Carrying a lower bound's operators from one molecule to another: one S–O σ bond and two lone pairs of the sulfite ion

The sulfite ion (O₃S²⁻, SMILES O=S([O-])[O-], with its heavy atoms numbered from the left). Bond lengths in Å: O1–S 1.56. We keep 6 electrons in 5 localized RHF/6-31G orbitals, and freeze the other 36. Filled in the mean field: 1 = σ(O1–S), 2 = p(O1), 3 = p(O3). Empty: 4 = σ*(O1–S), 5 = outer p(O1). Outer orbitals lie beyond the valence shells.

Let a_p and b_p remove an up and a down electron from orbital p, and E_pq = a_p†a_q + b_p†b_q. Then H = Σ h_pq E_pq + ½ Σ (pq|rs) (E_pq E_rs − δ_qr E_ps) is defined by these rounded integrals, with h_pq = h_qp and (pq|rs) = (qp|rs) = (rs|pq). Any others are set to zero. That can drop small repulsion integrals, apart from their mean field, which we add to h. With that and the rounding, this H is only a model of the active space. Energies are in millihartree.
h11 = −2878, h22 = −2258, h33 = −1660, h44 = −1694, h55 = −875, h12 = 29, h13 = −1, h14 = −317, h23 = −12, h24 = −16, h25 = 430, h34 = −41, h35 = −12, h45 = −19
(11|11) = 734, (11|22) = 580, (11|33) = 259, (11|44) = 583, (11|55) = 513, (22|22) = 697, (22|33) = 218, (22|44) = 493, (22|55) = 616, (33|33) = 697, (33|44) = 287, (33|55) = 220, (44|44) = 517, (44|55) = 452, (55|55) = 578
(12|12) = 47, (13|13) = 3, (14|14) = 148, (15|15) = 14, (24|24) = 22, (25|25) = 143, (34|34) = 20, (35|35) = 4, (45|45) = 20
(11|13) = 15, (11|14) = 93, (11|25) = −129, (11|34) = 36, (11|35) = 8, (11|45) = −3, (22|13) = 19, (22|14) = 156, (22|23) = −8, (22|25) = −173, (22|34) = 31, (22|35) = 12, (33|12) = −14, (33|13) = −7, (33|14) = −34, (33|23) = −8, (33|24) = 8, (33|25) = −6, (33|34) = −75, (33|35) = −25, (33|45) = 15, (44|13) = 9, (44|14) = 64, (44|23) = −3, (44|25) = −115, (44|34) = 25, (44|35) = 3, (55|13) = 16, (55|14) = 134, (55|23) = −6, (55|25) = −150, (55|34) = 26, (55|35) = 11
(12|15) = −13, (12|24) = 22, (12|35) = −3, (12|45) = −25, (13|14) = 17, (13|25) = −10, (14|23) = −5, (14|25) = −86, (14|34) = 10, (14|35) = 6, (15|24) = −14, (15|45) = 12, (23|25) = 5, (24|45) = −15, (25|34) = −11, (25|35) = −4, (34|35) = 6

E₀ is the lowest energy of this finite-basis H for 6 electrons with total spin 0. ⟨H⟩ is linear in the moments γ_pq = ⟨E_pq⟩ and Γ(pq|rs) = ⟨E_pq E_rs⟩ − δ_qr γ_ps, the spin-free one- and two-electron reduced density matrices (RDMs). As H is real, we can take the state to be real, with γ_pq = γ_qp and Γ(pq|rs) = Γ(rs|pq) = Γ(qp|sr). Minimizing ⟨H⟩ over all values of the moments that meet a chosen set of necessary conditions is a semidefinite program, and gives a lower bound (the variational 2-RDM method, or bootstrap).

Our operators are the excitations E_pq, the triplet excitations M_pq = √6 b_p†a_q, the singlet pairs S_pq = b_q a_p + b_p a_q, the triplet pairs T_pq = √6 a_q a_p, the hole pairs S† and T†, and c_p = √2 a_p and c†. The square roots only clear fractions. Averaging a state over all directions of its spin leaves γ and Γ unchanged, so we always do so, for trial states too. Then γ and Γ determine the averages of our operators' products. Normal ordering gives
⟨E_pq†E_rs⟩ = δ_pr γ_qs + Γ(qp|rs)
⟨M_pq†M_rs⟩ = 3δ_pr γ_qs − Γ(qp|rs) − 2Γ(qs|rp)
⟨S_pq†S_rs⟩ = Γ(pr|qs) + Γ(ps|qr)

The N-representability conditions that we impose are:
- Sum rules, two for the number of electrons and one for the total spin: Σ γ_pp = 6, Σ_r Γ(pq|rr) = 5γ_pq and Σ_r Γ(pr|rq) = −γ_pq.
- Box bounds: 0 ≤ γ_pp ≤ 2, 0 ≤ Γ(pp|qq) ≤ 4, and any other γ is within ±1 and Γ within ±2.
- ⟨A†A⟩ ≥ 0 for each single operator A above.
- The square O†O has ⟨O†O⟩ ≥ 0 for every real combination O of the operators in a chosen basis, so that their moment matrix ⟨A†B⟩ is positive semidefinite. It has a block for each type of operator, and the constant 1 counts as type E. Complete blocks give the P (S, T), Q (S†, T†) and G (E, M) conditions.

This H is small enough to diagonalize, so we do that first. To make a trial state, we take the main kets of the exact lowest state, and optimize and round their amplitudes. This trial state, which we don't normalize, gives an upper bound. In its kets, pq creates the singlet pair a_p†b_q† + a_q†b_p†, and pp creates a_p†b_p†.
ψ = 1000|11 22 33⟩ − 72|22 33 44⟩ − 55|11 33 55⟩ + 25|14 25 33⟩ − 20|11 33 44⟩ − 11|11 22 44⟩ − 8|12 33 45⟩ + 8|13 22 44⟩ + 6|33 44 55⟩ + 5|11 25 34⟩ − 3|14 22 35⟩ − 3|22 33 55⟩ + 2|11 22 35⟩ − 2|11 22 45⟩ − 2|11 23 55⟩
Its energy is U ≈ −7365.105, and its correlation energy, counted from its first ket, is 29. The orbitals hold 1.99, 1.99, 2.00, 0.02 and 0.01 electrons, each rounded separately. By the gap we mean U minus the lower bound, and by a gain or loss a rise or fall of the lower bound. We also solve with complete blocks beforehand, and use that bound and E₀ to judge our progress and decide when to stop.

We start from the 77 operators that come nearest to annihilating ψ, and add 4 by a quick search that, after each solve, takes the candidate with the highest estimated gain per operator. That gives this basis:
Block E: all but the constant, E11, E22, E33, E42, E52 and E53
Block M: all but M41, M42, M43, M51, M52 and M53
Block S: all but S11, S12, S13, S23 and S33
Block S†: all but S44†, S45† and S55†
Block T: all but T12, T13 and T23
Block T†: all but T45†
Block c: c4, c5
Block c†: c1†, c2†, c3†
The bound is then −7426.0.

At each step we look for single operators or small groups that would rule out the current minimizer, and shortlist them, mainly by cheap estimates that use ψ. We try each candidate by solving again, and keep the one that raises the bound most per operator. Those that we show or work through are picked afterwards: the winner, and a sample that favours large gains and violations. Choices are made before rounding, and ties or very near ties are broken arbitrarily. Gains, losses and computed bounds follow from the rounded gaps, so a very small gain or loss shows as zero. Moments, matrix entries, weights and other diagnostics are each rounded from unrounded values, so they can disagree in the last digits, or show as zero when small. Numbers are computed in floating point unless they are called proved. Proved bounds are rounded outwards, and the windows between them come from the printed numbers, as do percentages. By the minimizer we mean the optimal moments, taken near their analytic centre if they aren't unique.

The dual solution is a certificate: it writes ⟨H⟩ as the bound plus nonnegative terms, such as weighted squares. A term's slack is its value in ψ, so the slacks add up to the gap and show where the bound, or ψ, falls short. In a tight certificate, an operator's square can therefore have a large weight only if the operator nearly annihilates ψ. A certificate's split into squares isn't unique, so squares that we quote in different places can come from different splits. In tables, O combines the new operators, and perhaps some already in the basis, so that its square has a negative average at the minimizer.

Step 1. The gap is 60.9. We try 22 candidates, and show 7.
Terms with most slack, taking at most one from each block: the square of E25 − 0.82 E14 − 0.24 E41 − 0.08 E35 + … with weight 365 has 19; 8.0(2 − Γ(25|35)) has 16.
The off-diagonal moments that lower the minimizer's energy most, relative to ψ, are Γ(14|25) = 0.27 (0.12 in ψ; coefficient −172 in ⟨H⟩, counting every term with this moment), Γ(25|25) = −0.24 (−0.11 in ψ; coefficient 143 in ⟨H⟩) and Γ(25|35) = 2 (0.00 in ψ; coefficient −8 in ⟨H⟩).
add | O | ⟨O†O⟩ | in ψ | gain
E52 | E35 − 0.6 E52 | −1.7 | 0.71 | 36.1
E53 | E35 + 0.6 E53 | −1.7 | 0.72 | 23.9
M53 | M35 − 0.6 M53 | −5.1 | 2.1 | 22.6
S23 | S55 − 0.8 S23 | −5.1 | 1.3 | 15.9
S33 | S55 + 0.6 S33 | −3.3 | 1.5 | 9.5
S45† | S12† − 0.2 S45† | −0.11 | 0.050 | 6.8
S55† | S33† + 0.6 S55† | −3.4 | 1.4 | 26.0
We keep E52, which moves an electron from p(O1) to outer p(O1).

Steps 2 to 5, showing only what we keep:
step | gap | add | O | ⟨O†O⟩ | in ψ | gain
2 | 24.80 | M41 | M14 − 0.1 M41 | −0.10 | 0.005 | 9.77
3 | 15.03 | S55† | S33† + 0.6 S55† | −3.4 | 1.4 | 9.09
4 | 5.94 | S44† | S11† + S22† + 0.2 S44† | −0.071 | 0.060 | 3.01
5 | 2.927 | M52 | M14 − M25 − 0.1 M41 + 0.1 M52 | −0.061 | 0.011 | 1.439

With 5 operators added, the gap is 1.488. We stop here, and accept this gap against the 0.437 that complete blocks would leave. We try removing each operator in turn, and drop 30 that add little. We keep these, with a gap of 1.585:
Block E: all but the constant, E11, E22, E31, E33, E42 and E53
Block M: all but M21, M23, M31, M33, M34, M42, M43, M45, M51, M53 and M54
Block S: S14, S22, S44, S55
Block S†: all but S15†, S24† and S45†
Block T†: all but T12†, T23† and T45†

The sum-of-squares certificate for the conditions that we chose, rounded to rational numbers and verified in exact arithmetic, proves E₀ ≥ −7366.690. These are some of its main squares:
weight | operator | slack
575 | E25 − 0.22 E14 − 0.08 E41 + 0.07 E52 + … | 0.13
437 | E14 + 0.08 E41 − 0.06 E52 + 0.04 E34 + … | 0.13
91 | M14 − 0.53 M25 − 0.47 M22 − 0.39 M55 + … | 0.06
87 | S22† + 0.48 S11† + 0.23 S35† + 0.21 S23† + … | 0.04
To see why E25 and E41 go together, note that E25|14 25 33⟩ = 2 E41|11 22 33⟩ and E25|12 33 45⟩ = −E41|11 22 33⟩. In ψ, |14 25 33⟩, |12 33 45⟩ and |11 22 33⟩ have amplitudes 25, −8 and 1000, so they cancel in E25 − 0.058 E41. Its square averages to 0.0062 in ψ, against 0.013 for E25 alone.
Note that E14|22 33 44⟩ = E41|11 22 33⟩. These kets have amplitudes −72 and 1000 in ψ, so they cancel in E14 + 0.072 E41. Its square averages to 0.0069 in ψ, against 0.017 for E14 alone.
The sum M22 + M55 is √6 times the spin-lowering operator of p(O1) and outer p(O1) together, whose spins largely cancel: its square averages to 0.0017 in ψ, against 0.011 for M22 alone.

With the trial state, we have proved −7366.690 ≤ E₀ ≤ −7365.105, a window of 1.585, or 5.5% of ψ's correlation energy. Our earlier diagonalization gave E₀ ≈ −7365.168, so the lower bound is off by 1.522 and the upper by 0.063.

The next molecule: The molecule C₂H₃NO₂ (SMILES OC1=NOC1, with its heavy atoms numbered from the left). Bond lengths in Å: O1–H6 0.97. We keep 6 electrons in 5 localized RHF/6-31G orbitals, and freeze the other 32. Filled in the mean field: 1 = p(O1), 2 = σ(O1–H6), 3 = sp(O1). Empty: 4 = outer p(O1), 5 = σ*(O1–H6). Outer orbitals lie beyond the valence shells. We choose molecules whose active orbitals, when localized, have the same pattern of σ and π bonds, if any. We number each one's orbitals to match the last as well as we can, by their integrals and mean-field density, and carry each operator over by those numbers. H now has these integrals:
h11 = −3847, h22 = −4245, h33 = −4143, h44 = −2216, h55 = −2792, h14 = 770, h23 = −299, h25 = −697, h35 = −38
(11|11) = 734, (11|22) = 635, (11|33) = 695, (11|44) = 626, (11|55) = 532, (22|22) = 840, (22|33) = 595, (22|44) = 555, (22|55) = 703, (33|33) = 889, (33|44) = 602, (33|55) = 519, (44|44) = 574, (44|55) = 480, (55|55) = 673
(12|12) = 56, (13|13) = 85, (14|14) = 141, (15|15) = 22, (23|23) = 36, (24|24) = 19, (25|25) = 179, (34|34) = 28, (35|35) = 35, (45|45) = 21
(11|14) = −181, (11|23) = 27, (11|25) = 161, (22|14) = −140, (22|23) = 34, (22|25) = 93, (22|35) = 47, (33|14) = −172, (33|23) = 31, (33|25) = 168, (33|35) = −17, (44|14) = −136, (44|23) = 22, (44|25) = 123, (55|14) = −109, (55|23) = 16, (55|25) = 8, (55|35) = 40
(12|13) = 37, (12|15) = 28, (12|24) = −12, (12|34) = −11, (12|45) = −29, (13|15) = 15, (13|24) = −10, (13|34) = −24, (13|45) = −20, (14|23) = −10, (14|25) = −92, (15|24) = −16, (15|34) = −9, (15|45) = −15, (23|25) = 22, (23|35) = 27, (24|34) = 9, (24|45) = 8, (25|35) = −10, (34|45) = 4

As before, we first diagonalize H, solve with complete blocks, and make a trial state:
ψ = 500|11 22 33⟩ − 42|11 33 55⟩ − 25|22 33 44⟩ + 12|14 25 33⟩ − 9|11 22 55⟩ − 8|11 23 55⟩ − 6|22 33 55⟩ − 4|11 22 44⟩ − 4|12 33 45⟩ − 3|11 25 33⟩ + 3|33 44 55⟩ − 2|11 33 44⟩ + 2|15 22 34⟩ + |14 33 55⟩
Its energy is U ≈ −14694.785, and its correlation energy, counted from its first ket, is 34. The orbitals hold 1.99, 1.98, 2.00, 0.01 and 0.02 electrons.

With the same 56 operators, the bound is −14699.82 and the gap is 5.03. This is what removing some of them would lose, for the last H and for this one:
operator | loss before | loss now
E23 | 0.107 | 0.17
E34 | 1.45 | 0.71
M25 | 2.05 | 1.24
M52 | 1.47 | 2.01
S14 | 0.077 | 0.08
S44 | 0.369 | 0.53
S22† | 2.85 | 2.49
S34† | 6.94 | 0.03
T24† | 0.066 | 0.45

If a square averages to −v at the minimizer, forcing it up to zero should raise the bound by about kv²/2, where k is its stiffness. A new operator often gains more than that, since it allows other squares too. One extra solve gives the stiffness of every square: 1/k = gᵀ(∇²Φ)⁻¹g, where g is the gradient of that average with respect to the independent moments, and Φ = −μ Σ log det is the interior-point solver's barrier, summed over the blocks and scalar inequalities, at the central path's point with μ = gap/200. These estimates can be a poor guide, so we leave them out at steps where box bounds account for much of the gap, and out of a step's table, or its set of worked examples, if that has an estimate far above the gap.

Step 1. The gap is 5.03. We try 30 candidates, and show 11.
Slack in each block or other part of the certificate, leaving out any that rounds to zero: single operators 0.1, E 1.8, M 0.8, S 0.8, S† 1.2, T† 0.3.
(a) The minimizer has Γ(44|44) = 0.0017 (0.0052 in ψ), Γ(14|14) = −0.113 (−0.100 in ψ; coefficient 141 in ⟨H⟩) and Γ(11|11) = 1.99. For O = S44 + 0.06 S11,
⟨O†O⟩ = 2Γ(44|44) + 0.0072Γ(11|11) + 0.24Γ(14|14) = 0.0034 + 0.0143 − 0.0271 = −0.0094, against 0.0007 in ψ.
Adding S11 would give the enlarged matrix the lowest eigenvalue −0.012, whose eigenvector's square has stiffness 12000, which suggests a gain of 0.86. It gains 1.00.
(b) The minimizer has Γ(25|25) = −0.177 (−0.166 in ψ; coefficient 179 in ⟨H⟩), Γ(35|35) = −0.063 (−0.035 in ψ; coefficient 35 in ⟨H⟩), Γ(22|22) = 1.97, Γ(23|23) = 0.01, Γ(33|33) = 1.99 and Γ(55|55) = 0.0161. For O = S55 + 0.1 S22 + 0.03 S33,
⟨O†O⟩ = 2Γ(55|55) + 0.02Γ(22|22) + 0.0018Γ(33|33) + 0.4Γ(25|25) + 0.12Γ(35|35) + 0.012Γ(23|23) = 0.0322 + 0.0394 + 0.0036 − 0.0708 − 0.0076 + 0.0001 = −0.0031, against 0.0043 in ψ.
Adding S33 would give eigenvalue −0.0049 and stiffness 32000, so we expect 0.38. It gains 0.32.
(c) The minimizer has Γ(35|55) = −0.006 (0.000 in ψ; coefficient 80 in ⟨H⟩) and Γ(33|55) = 0.044 (0.036 in ψ). For A = M35, B = M55 and C = M53,
⟨A†A⟩ = 3γ55 − 2Γ(33|55) − Γ(35|53) = 0.0107
⟨A†B⟩ = −3Γ(35|55) = 0.0167, ⟨B†B⟩ = 3γ55 − 3Γ(55|55) = 0.029
⟨A†C⟩ = −3Γ(35|35) = 0.189, ⟨B†C⟩ = 3γ35 − 3Γ(35|55) = 0.05, ⟨C†C⟩ = 3γ33 − 2Γ(33|55) − Γ(35|53) = 5.92
So O = A − 0.5B − 0.03C has ⟨O†O⟩ = −0.0033, against 0.0045 in ψ.
Adding M53 would give eigenvalue −0.0070 and stiffness 17000, so we expect 0.42. It gains 0.34.
Gains from other candidates: the constant → 0.91; E11 → 0.94; E22 → 0.89; E33 → 0.89; E53 → 0.61; M45 → 0.01; M51 → 0.15; S45† → 0.37.
We keep S11, which takes a singlet pair from p(O1). Note that S44|22 33 44⟩ = S11|11 22 33⟩. These kets have amplitudes −25 and 500 in ψ, so they cancel in S44 + 0.05 S11. Its square averages to 0.00034 in ψ, against 0.010 for S44 alone. The new certificate has S11 in the square of S44 + 0.19 S55 + 0.06 S11 + 0.03 S14 + …, with weight 142, and its cross terms with S11 supply 32 of the coefficient 141 of Γ(14|14) in ⟨H⟩.

Step 2. The gap is 4.03. We try 31 candidates, and show 9.
Terms with most slack: the square of E25 − 0.53 E14 + 0.39 E32 − 0.2 E55 + … with weight 398 has 0.9; the square of S25† + 0.94 S35† + 0.83 S23† − 0.37 S33† + … with weight 68 has 0.8.
add | lowest eigenvector of the enlarged matrix | eigenvalue −v | eigenvector's square in ψ | k | kv²/2 | gain
E11 | 0.7 E25 − 0.7 E14 − 0.1 E35 + 0.05 E11 + … | −0.012 | 0.011 | 7400 | 0.53 | 1.02
E31 | 0.7 E31 + 0.4 E21 − 0.4 E54 − 0.2 E13 + … | −0.0022 | 0.00075 | 150000 | 0.36 | 0.47
E33 | 0.7 E25 − 0.7 E14 − 0.1 E35 + 0.05 E33 + … | −0.011 | 0.011 | 7200 | 0.44 | 0.99
E42 | 0.7 E34 + 0.5 E12 + 0.4 E15 + 0.017 E42 + … | −0.00035 | 0.0013 | 200000 | 0.01 | 0.03
E53 | 0.6 E14 − 0.6 E25 + 0.5 E35 + 0.04 E53 + … | −0.0029 | 0.0024 | 64000 | 0.27 | 0.51
M53 | 0.7 M35 − 0.6 M25 − 0.2 M55 − 0.03 M53 + … | −0.0056 | 0.0014 | 26000 | 0.41 | 0.38
S23, S33 | S55 − 0.1 S14 + 0.09 S22 − 0.05 S23 + … | −0.0079 | 0.0016 | 11000 | 0.34 | 0.45
S45† | 0.9 S12† + 0.3 S13† − 0.1 S34† − 0.05 S45† | −0.0032 | 0.00031 | 35000 | 0.18 | 0.17
T12†, T45† | 0.7 T12† − 0.7 T34† − 0.2 T24† + 0.06 T15† + … | −0.00033 | 0.00087 | 35000 | <0.01 | 0.00
We keep E11, which counts the electrons in p(O1).

Step 3. The gap is 3.01. We try 26 candidates, and show 10.
Terms with most slack: the square of E25 − 0.44 E14 + 0.24 E32 − 0.14 E55 + … with weight 481 has 0.7; the square of T34† + 0.48 T24† − 0.25 T15† + 0.06 T13† with weight 124 has 0.29; the square of S23† − 0.8 S33† + 0.64 S35† + 0.16 S25† + … with weight 127 has 0.24.
add | eigenvector | −v | in ψ | k | kv²/2 | gain
1 | 0.5 E35 − 0.4 E44 − 0.3 E11 + 0.6 + … | −0.0024 | 0.0016 | 110000 | 0.32 | 0.52
E22 | 0.5 E35 − 0.5 E44 + 0.4 E55 + 0.4 E22 + … | −0.0064 | 0.0015 | 22000 | 0.45 | 0.55
E31 | 0.7 E31 + 0.4 E21 − 0.3 E54 − 0.2 E34 + … | −0.0020 | 0.00076 | 160000 | 0.32 | 0.43
E53 | 0.6 E25 − 0.6 E14 − 0.5 E35 − 0.05 E53 + … | −0.0045 | 0.0028 | 44000 | 0.45 | 0.85
M23 | 0.5 M32 + 0.4 M14 − 0.4 M25 + 0.3 M23 + … | −0.0020 | 0.0029 | 30000 | 0.06 | 0.07
M42 | 0.9 M15 + 0.2 M24 − 0.2 M12 + 0.03 M42 + … | −0.0058 | 0.0013 | 14000 | 0.24 | 0.13
M53 | 0.7 M25 − 0.7 M35 + 0.2 M55 + 0.04 M53 + … | −0.0075 | 0.0033 | 24000 | 0.68 | 0.51
S23 | 0.9 S55 − 0.3 S44 − 0.1 S14 − 0.06 S23 + … | −0.0078 | 0.0033 | 10000 | 0.30 | 0.21
S45† | S12† − 0.1 S34† − 0.05 S45† + 0.03 S13† | −0.0029 | 0.00027 | 31000 | 0.13 | 0.10
T23† | 0.7 T23† + 0.7 T25† + 0.08 T35† + … | −0.0050 | 0.00024 | 14000 | 0.18 | 0.15
We keep E53, which moves an electron from sp(O1) to σ*(O1–H6).

With 3 operators added, the gap is 2.163. We stop here, and accept this gap against the 0.677 that complete blocks would leave. We try removing each operator in turn, and drop E13, E44, S14 and T13†, which add little. The gap is then 2.250.

The sum-of-squares certificate for the conditions that we chose, rounded to rational numbers and verified in exact arithmetic, proves E₀ ≥ −14697.036. These are some of its main squares:
weight | operator | slack
588 | E14 − 0.26 E25 − 0.1 E35 − 0.08 E52 + … | 0.11
464 | E25 + 0.24 E32 − 0.11 E23 − 0.11 E55 + … | 0.27
131 | M44 + 0.94 M11 + 0.71 M55 + 0.63 M22 + … | 0.07
80 | M25 − 0.58 M14 − 0.25 M11 + 0.1 M35 + … | 0.17
Note that E14|14 25 33⟩ = 2 E52|11 22 33⟩ and E14|12 33 45⟩ = −E52|11 22 33⟩. In ψ, |14 25 33⟩, |12 33 45⟩ and |11 22 33⟩ have amplitudes 12, −4 and 500, so they cancel in E14 − 0.056 E52. Its square averages to 0.0050 in ψ, against 0.011 for E14 alone.

With the trial state, we have proved −14697.036 ≤ E₀ ≤ −14694.785, a window of 2.251, or 6.6% of ψ's correlation energy. Our earlier diagonalization gave E₀ ≈ −14694.886, so the lower bound is off by 2.150 and the upper by 0.101.

The next molecule: VCl₆⁻, octahedral at the metal. Bond lengths in Å: V–Cl2, V–Cl3 2.29. We keep 6 electrons in 5 localized RHF/6-31G orbitals, and freeze the other 120. Filled in the mean field: 1 = py(Cl6), 2 = σ(V–Cl3), 3 = pz(Cl6). Empty: 4 = dxy(V), 5 = σ*(Cl2–V–Cl3). H now has these integrals:
h11 = −2107, h22 = −1772, h33 = −2117, h44 = −1468, h55 = −1374, h14 = −77, h23 = 25, h25 = 14, h35 = −7
(11|11) = 510, (11|22) = 185, (11|33) = 455, (11|44) = 236, (11|55) = 218, (22|22) = 508, (22|33) = 190, (22|44) = 319, (22|55) = 320, (33|33) = 510, (33|44) = 231, (33|55) = 220, (44|44) = 635, (44|55) = 439, (55|55) = 387
(13|13) = 28, (14|14) = 18, (15|15) = 3, (24|24) = 4, (25|25) = 72, (35|35) = 3, (45|45) = 16
(11|14) = 48, (11|25) = −17, (22|14) = −21, (22|23) = −3, (22|25) = 53, (22|35) = 4, (33|14) = 38, (33|25) = −16, (44|14) = −59, (44|23) = −4, (44|25) = −105, (55|14) = −32, (55|23) = −2, (55|25) = −63
(13|34) = 4, (14|25) = 12, (24|45) = −7

As before, we first diagonalize H, solve with complete blocks, and make a trial state:
ψ = 200|11 22 33⟩ − 17|11 33 55⟩ − 5|11 25 33⟩ − 5|14 22 33⟩ − 4|14 25 33⟩ − 4|22 33 44⟩ − |14 33 55⟩ − |25 33 44⟩
Its energy is U ≈ −7207.458, and its correlation energy, counted from its first ket, is 7.5. The orbitals hold 2.00, 1.98, 2.00, 0.00 and 0.02 electrons.

With the same 55 operators, the bound is −7226.33 and the gap is 18.87. This is what removing some of them would lose, for the last H and for this one:
operator | loss before | loss now
E21 | 1.38 | 90.0
E23 | 0.628 | 0.59
M22 | 0.269 | 1.36
S12† | 0.366 | 0.20
S13† | 0.509 | 98.9
S33† | 269.2 | 75.0

Step 1. The gap is 18.87. We try 34 candidates, and show 8.
Slack by part: single operators 0.1, E 9.1, M 4.9, S 0.8, S† 4.0.
Terms with most slack: the square of E25 + 0.31 E32 + 0.25 E14 − 0.19 E55 + … with weight 65 has 6.6; the square of M25 − 0.56 M55 − 0.31 M11 + 0.29 M35 + … with weight 34 has 4.1.
(a) The minimizer has Γ(14|22) = 1.15 (−0.09 in ψ; coefficient −42 in ⟨H⟩), Γ(22|44) = 0.75 (0.01 in ψ), γ11 = 1.74, γ14 = 0.22, γ44 = 0.53, Γ(11|22) = 2.77, Γ(12|21) = −1.38, Γ(12|24) = −0.53 and Γ(24|42) = −0.03. For O = M24 + 0.7 M21,
⟨O†O⟩ = [3γ44 − 2Γ(22|44) − Γ(24|42)] + 0.49[3γ11 − 2Γ(11|22) − Γ(12|21)] + 1.4[3γ14 − Γ(12|24) − 2Γ(14|22)] = 0.12 + 0.52 − 1.55 = −0.91, against 0.035 in ψ.
Adding M21 would give eigenvalue −0.61 and stiffness 23, so we expect 4.3. It gains 4.96.
(b) The minimizer has Γ(25|44) = 1.20 (0.00 in ψ; coefficient −210 in ⟨H⟩), γ55 = 0.58, Γ(25|52) = −0.51 and Γ(44|44) = 0.01. For O = E25 − 0.8 E44,
⟨O†O⟩ = [γ55 + Γ(25|52)] + 0.64[γ44 + Γ(44|44)] − 1.6Γ(25|44) = 0.07 + 0.35 − 1.92 = −1.50, against 0.02 in ψ.
Adding E44 would give eigenvalue −1.6 and stiffness 18, so we expect 23, except that a gain can't exceed the gap. It gains 18.48.
Gains from other candidates: the constant → 16.37; E33 → 16.11; M54 → 18.14; S12, S24 and S45 → 16.86; S35 → 0.05; T13† → 18.36.
We keep E44, which counts the electrons in dxy(V).

With 1 operator added, the gap is 0.386. We stop here, and accept this gap against the 0.097 that complete blocks would leave. We try removing each operator in turn, and drop E43, M13, T14†, T15†, T24† and T34†, which add little. The gap is then 0.393.

The sum-of-squares certificate for the conditions that we chose, rounded to rational numbers and verified in exact arithmetic, proves E₀ ≥ −7207.851. These are some of its main squares:
weight | operator | slack
172 | E25 − 0.34 E44 + 0.11 E32 + 0.09 E14 + … | 0.048
126 | S22† + 0.44 S25† + 0.08 S55† + 0.06 S14† + … | 0.019
77 | E14 − 0.19 E55 − 0.09 E32 + 0.04 E52 + … | 0.034
74 | M14 − 0.64 M11 − 0.61 M55 − 0.54 M22 + … | 0.009
Since E25 puts an electron into the nearly full σ(V–Cl3), it nearly annihilates ψ, and its square averages to only 0.020 there.

With the trial state, we have proved −7207.851 ≤ E₀ ≤ −7207.458, a window of 0.393, or 5.2% of ψ's correlation energy. Our earlier diagonalization gave E₀ ≈ −7207.538, so the lower bound is off by 0.313 and the upper by 0.080.

Here is a summary, with the gap that each H has if we give it the final basis, or complete blocks:
molecule | gap at first | added | dropped | kept | gap then | with the final basis | with complete blocks
1 | 60.9 | 5 | 30 | 56 | 1.585 | 73.0 | 0.437
2 | 5.03 | 3 | 4 | 55 | 2.250 | 3.78 | 0.677
3 | 18.87 | 1 | 6 | 50 | 0.393 | 0.393 | 0.097